The equation of state of the two-orbital Kanamori model on the square lattice

Spin-½ electrons move on an infinite two-dimensional lattice. Each site i also has a second orbital, labelled i′. The bond vectors, in the lattice basis, are (1,0), (0,1). Each site has four bonds.

  H = Σ_bonds [−t T_ij − t′ T_i′j′] + Σ_sites [U d_i + U₂ d_i′ + U′ n_i n_i′ − J_H(2 S_i·S_i′ + (1/2) n_i n_i′ − P_ii′)],

with T_ij = Σ_σ (c†_iσ c_jσ + h.c.), n_i = n_i↑ + n_i↓, d_i = n_i↑ n_i↓, S_i the spin at i and P_ij = c†_i↑ c†_i↓ c_j↓ c_j↑ + h.c. Here t = 1, t′ = 0.5, U = 6, U₂ = 6, U′ = 3 and J_H = 1.5. Let e(n) be the ground-state energy per site at n electrons per site. What do bounds on it prove about the chemical potential, the charge gap at n = 3 and phase separation?

Bounds are rounded outwards (lower ones down, upper ones up), and a tiny safety margin can shift even round values. Percentages come from the printed numbers.

Lower bounds come from Anderson's argument. In a symmetry-averaged state equivalent terms have equal means, so one cell of H − μ Σ (n_i + n_i′) has the same mean as any cluster operator h with the same total coefficient for each type of term. That mean is at least the lowest level of h over all particle numbers. The coefficients are optimized on the sites 00 01, and then on 00 01 02 11, there with T_ij and S_i·S_j allowed on further pairs, in 10 s a point. Sites are named by position, so 10 is the site at (1,0). Upper bounds are from mean-field states or strips in matrix-product states of bond dimension up to 64. The gap between the two is given relative to the energy that the upper bound gains over uncorrelated sites, filled at random so as to minimize just the on-site terms.

At n = 3, with sites numbered from 1 as listed, the coefficients on two sites, at μ = 12.12, round to
  h = −2 T_12 − T_1′2′ + 1.5(P_11′ + P_22′)/2 − 3(S_1·S_1′ + S_2·S_2′)/2 + 6(d_1 + d_2)/2 + 6(d_1′ + d_2′)/2 + 2.25(n_1 n_1′ + n_2 n_2′)/2 − 12.12(n_1 + n_2)/2 − 12.12(n_1′ + n_2′)/2.
With 0, 1, 2, … electrons the lowest levels are about 0.00, −8.06, −14.93, −20.95, −25.98, −27.82, −28.674, −28.670, −27.48. The proved minimum gives e ≥ −28.6740 + 12.12 × 3 = 7.686.

The table's other lower bounds, including all those on 4 sites, come from separate certificates that are not shown. Unless stated otherwise, what follows uses the better lower bound in each row. Each certificate holds at every density, as a line of slope μ below e(n).
n | lower bound, 2 sites | lower bound, 4 sites | upper bound | uncorrelated sites | gap | the better bound's line
1/2 | −2.001 | −1.750 | −0.992 | 0 | 76% | −0.76 − 1.98n
1 | −2.814 | −2.099 | −0.909 | 0 | 131% | −2.099
3/2 | −2.768 | −1.371 | −0.207 | 0.750 | 122% | −4.641 + 2.18n
2 | −1.739 | 0.273 | 0.880 | 1.500 | 98% | −10.281 + 5.277n
5/2 | 2.482 | 3.879 | 5.043 | 6.000 | 122% | −16.426 + 8.122n
3 | 7.686 | 8.401 | 9.591 | 10.500 | 131% | −22.769 + 10.39n
7/2 | 13.749 | 14.000 | 14.758 | 15.750 | 76% | −29.071 + 12.306n
Exactly, e(0) = 0 and e(4) = 21.

Since e is convex, its slopes on either side of n lie between those of any chords to a lower and a higher density. The best chords give:
  n = 1/2: μ ≥ (−1.750 − 0)/0.5 ≥ −3.50 and μ ≤ (−0.207 + 1.750) ≤ 1.55
  n = 1: μ ≥ (−2.099 − 0) ≥ −2.10 and μ ≤ (0.880 + 2.099) ≤ 2.98
  n = 3/2: μ ≥ (−1.371 + 0.992) ≥ −0.38 and μ ≤ (0.880 + 1.371)/0.5 ≤ 4.51
  n = 2: μ ≥ (0.273 + 0.909) ≥ 1.18 and μ ≤ (9.591 − 0.273) ≤ 9.32
  n = 5/2: μ ≥ (3.879 − 0.880)/0.5 ≥ 5.99 and μ ≤ (14.758 − 3.879) ≤ 10.88
  n = 3: μ ≥ (8.401 − 0.880) ≥ 7.52 and μ ≤ (21 − 8.401) ≤ 12.60
  n = 7/2: μ ≥ (14.000 − 5.043) ≥ 8.95 and μ ≤ (21 − 14.000)/0.5 ≤ 14.00
The charge gap at n = 3, the jump of the slope, is at most 12.60 − 7.52 = 5.08. Chords cannot show that it is positive.

If two densities coexist, e is linear between them. That rules out these pairs, and any that enclose them:
  0 and 3/2: mixed with weights 2/3 and 1/3, they have energy at least −0.457, but e(1/2) ≤ −0.992;
  3/2 and 5/2: mixed with weights 1/2 and 1/2, they have energy at least 1.254, but e(2) ≤ 0.880;
  5/2 and 4: mixed with weights 1/3 and 2/3, they have energy at least 15.293, but e(7/2) ≤ 14.758.

At a given μ the density minimizes e − μn. A line a + sn and a trial value Φ of e − μn then require a + (s − μ)n ≤ Φ.
  At μ = 1 the state with n = 1 reaches −1.909, so n ≥ (−1.909 + 0.760)/(−1.98 − 1) ≥ 0.38 and n ≤ (−1.909 + 10.281)/(5.277 − 1) ≤ 1.96.
  At μ = 3.5 the state with n = 2 reaches −6.120, so n ≥ (−6.120 + 2.099)/(0 − 3.5) ≥ 1.14 and n ≤ (−6.120 + 16.426)/(8.122 − 3.5) ≤ 2.23.
  At μ = 6.5 the state with n = 2 reaches −12.120, so n ≥ (−12.120 + 4.641)/(2.18 − 6.5) ≥ 1.73 and n ≤ (−12.120 + 16.426)/(8.122 − 6.5) ≤ 2.66.
  At μ = 9.5 the state with n = 3 reaches −18.909, so n ≥ (−18.909 + 10.281)/(5.277 − 9.5) ≥ 2.04 and n ≤ (−18.909 + 29.071)/(12.306 − 9.5) ≤ 3.63.